Two-sided bounds for a Dirac particle in a Woods–Saxon well

In the continuum in three dimensions (ħ = c = 1, unit mass), the radial Dirac equations are G′ + κG/r = (1 + E − V)F and F′ − κF/r = (1 − E + V)G, with V = −1.2/(1 + e^(r − 6)). Bound the lowest level above −1 for κ = −1 (1s1/2), κ = −2 (2p3/2) and κ = 1 (2p1/2). Errors are relative to the binding energy 1 − E.

Bounds are rounded outwards (lower ones down, upper ones up). Errors come from the printed numbers.

Eliminating F shows that Q = ∫[(G′ + κG/r)²/(1 + E − V) + (1 − E + V)G²] dr vanishes on an eigenfunction. Its denominator is positive for E > −1, as V ≤ 0. Completing the square with any guess y(r) for −F/G gives Q ≥ ∫(1 + y²)(L − E)G² dr, where L = V + (1 − y² + y′ − 2κy/r)/(1 + y²). So E ≥ inf L. Since Q falls as E rises, any G with Q < 0 at a trial energy under 1 puts a level below it (Talman's minimax). Averages are taken in G². From a simple start, and with coefficients from convex optimization, each step adds the term that does best and can be rounded and proved in interval arithmetic, with near ties going to the shorter formula. A few of the others, picked by rank, are compared with it, using unrounded and uncertified optima. The tables give L at a few radii, the lower bound's error, and the time to round and prove it. Errors are measured from the middle of a validated node count's interval.

Take κ = −1 (1s1/2).
1. With y = 0.2, L = V + (0.96 + 0.4/r)/1.04 ≥ −0.093, tightest at r ≈ 2.8.
2. Adding r/√(100 + r²) removes 62% of the error. That gain would be 93% as large with e^(−0.1r) and 43% with 1/(2 + r). The constant drops out. With y = 0.7r/√(100 + r²), y′ + 2y/r = 1.4(150 + r²)/(100 + r²)^(3/2) and L ≥ −0.034, tightest at r ≈ 3.1.
3. Adding r/(25 + r²) removes 39% of the error. That gain would be 93% as large with r/√(25 + r²) and under 1% with e^(−r). With y = 1.02r/√(100 + r²) − r/(25 + r²), y′ + 2y/r = 2.04(150 + r²)/(100 + r²)^(3/2) − (75 + r²)/(25 + r²)² and L ≥ −0.02, tightest at r ≈ 3.1 and ∞.
4. Adding r e^(−0.1r) removes 61% of the error. That gain would be 46% as large with r/(100 + r²) and under 1% with r/(0.5 + r). With y = 0.4r/√(100 + r²) − 6r/(25 + r²) + 0.2892r e^(−0.1r), y′ + 2y/r = 0.8(150 + r²)/(100 + r²)^(3/2) − 6(75 + r²)/(25 + r²)² + 0.02892(30 − r)e^(−0.1r) and L ≥ −0.0068, tightest at r ≈ 1.6 and 4.0.
A node count gives 0.001518 < E < 0.001519.
step | L(0.6) | L(1.6) | L(2.7) | L(4) | L(6) | error | time
1 | 0.369 | −0.022 | −0.092 | −0.038 | 0.387 | 9.5% | 30 ms
2 | 0.011 | −0.006 | −0.030 | −0.009 | 0.316 | 3.6% | 70 ms
3 | −0.010 | −0.011 | −0.019 | −0.003 | 0.269 | 2.2% | 0.2 s
4 | 0.0181 | −0.0067 | −0.0001 | −0.0065 | 0.1359 | 0.83% | 0.3 s
G = r e^(−0.56r) has ⟨V⟩ ≈ −1.09913 and ⟨0.56²/(1.049 − V)⟩ ≈ 0.14754, whose sum is below −0.951, so E ≤ 0.049 (4.8%). G = r e^(−0.0887r²) has ⟨V⟩ ≈ −1.1280061 and ⟨(0.1774r)²/(1.00237 − V)⟩ ≈ 0.1303704, whose sum is below −0.99763, so E ≤ 0.00237 (0.085%). The Schrödinger equation gives about 0.00303, rest mass included, which these bounds exclude even without the node count.

Take κ = −2 (2p3/2).
1. With y = 0.3, L = V + (0.91 + 1.2/r)/1.09 ≥ 0.04, tightest at r ≈ 3.5.
2. Adding r e^(−0.5r) removes 76% of the error. That gain would be 89% as large with r/(4 + r²). With y = 0.8 − 0.81r e^(−0.5r), y′ + 4y/r = 3.2/r + 0.405(r − 10)e^(−0.5r) and L ≥ 0.127, tightest at r ≈ 4.2.
A node count gives 0.153762 < E < 0.153763.
step | L(1) | L(2.3) | L(3.4) | L(4.6) | L(6) | error | time
1 | 0.744 | 0.142 | 0.042 | 0.112 | 0.418 | 13% | 20 ms
2 | 0.537 | 0.131 | 0.137 | 0.133 | 0.270 | 3.2% | 0.1 s
G = r² e^(−0.74r) has ⟨V⟩ ≈ −1.04593 and ⟨0.74²/(1.201 − V)⟩ ≈ 0.24674, whose sum is below −0.799, so E ≤ 0.201 (5.6%). G = r² e^(−0.101r²) has ⟨V⟩ ≈ −1.0812301 and ⟨(0.202r)²/(1.15463 − V)⟩ ≈ 0.2358528, whose sum is below −0.84537, so E ≤ 0.15463 (0.10%).

Take κ = 1 (2p1/2).
1. With y = −1.34/r + 0.25, y′ − 2y/r = 4.02/r² − 0.5/r and L ≥ 0.038, tightest at r ≈ 0 and 3.5.
2. Adding r e^(−0.5r) removes 78% of the error. That gain would be 98% as large with e^(−0.2r). With y = −1.29/r + 0.73 − 0.737r e^(−0.5r), y′ − 2y/r = 3.87/r² − 1.46/r + 0.3685(2 + r)e^(−0.5r) and L ≥ 0.117, tightest at r ≈ 2.2 and 4.2.
3. Adding r e^(−2r) removes 45% of the error. That gain would be 80% as large with r/√(1 + r²). With y = −0.5/r + 0.73 − 1.094r e^(−0.5r) − 4.4r e^(−2r), y′ − 2y/r = 1.5/r² − 1.46/r + 0.547(2 + r)e^(−0.5r) + 4.4(1 + 2r)e^(−2r) and L ≥ 0.127, tightest at r ≈ 1.3, 2.4 and 4.3.
A node count gives 0.139334 < E < 0.139335.
step | L(0.9) | L(2.1) | L(3.3) | L(4.5) | L(6) | error | time
1 | 0.335 | 0.147 | 0.040 | 0.102 | 0.427 | 12% | 0.1 s
2 | 0.380 | 0.119 | 0.127 | 0.120 | 0.250 | 2.6% | 0.2 s
3 | 0.177 | 0.129 | 0.132 | 0.129 | 0.230 | 1.4% | 0.3 s
G = r² e^(−0.73r) has ⟨V⟩ ≈ −1.03990 and ⟨(3/r − 0.73)²/(1.187 − V)⟩ ≈ 0.22633, whose sum is below −0.813, so E ≤ 0.187 (5.5%). G = r² e^(−0.0978r²) has ⟨V⟩ ≈ −1.0748016 and ⟨(3/r − 0.1956r)²/(1.14022 − V)⟩ ≈ 0.2150207, whose sum is below −0.85978, so E ≤ 0.14022 (0.10%).

Without the node counts, the best bounds above put E(−2) − E(−1) between 0.124 and 0.162, and E(1) − E(−2) between −0.028 and 0.014, which leaves the sign of this spin–orbit splitting open.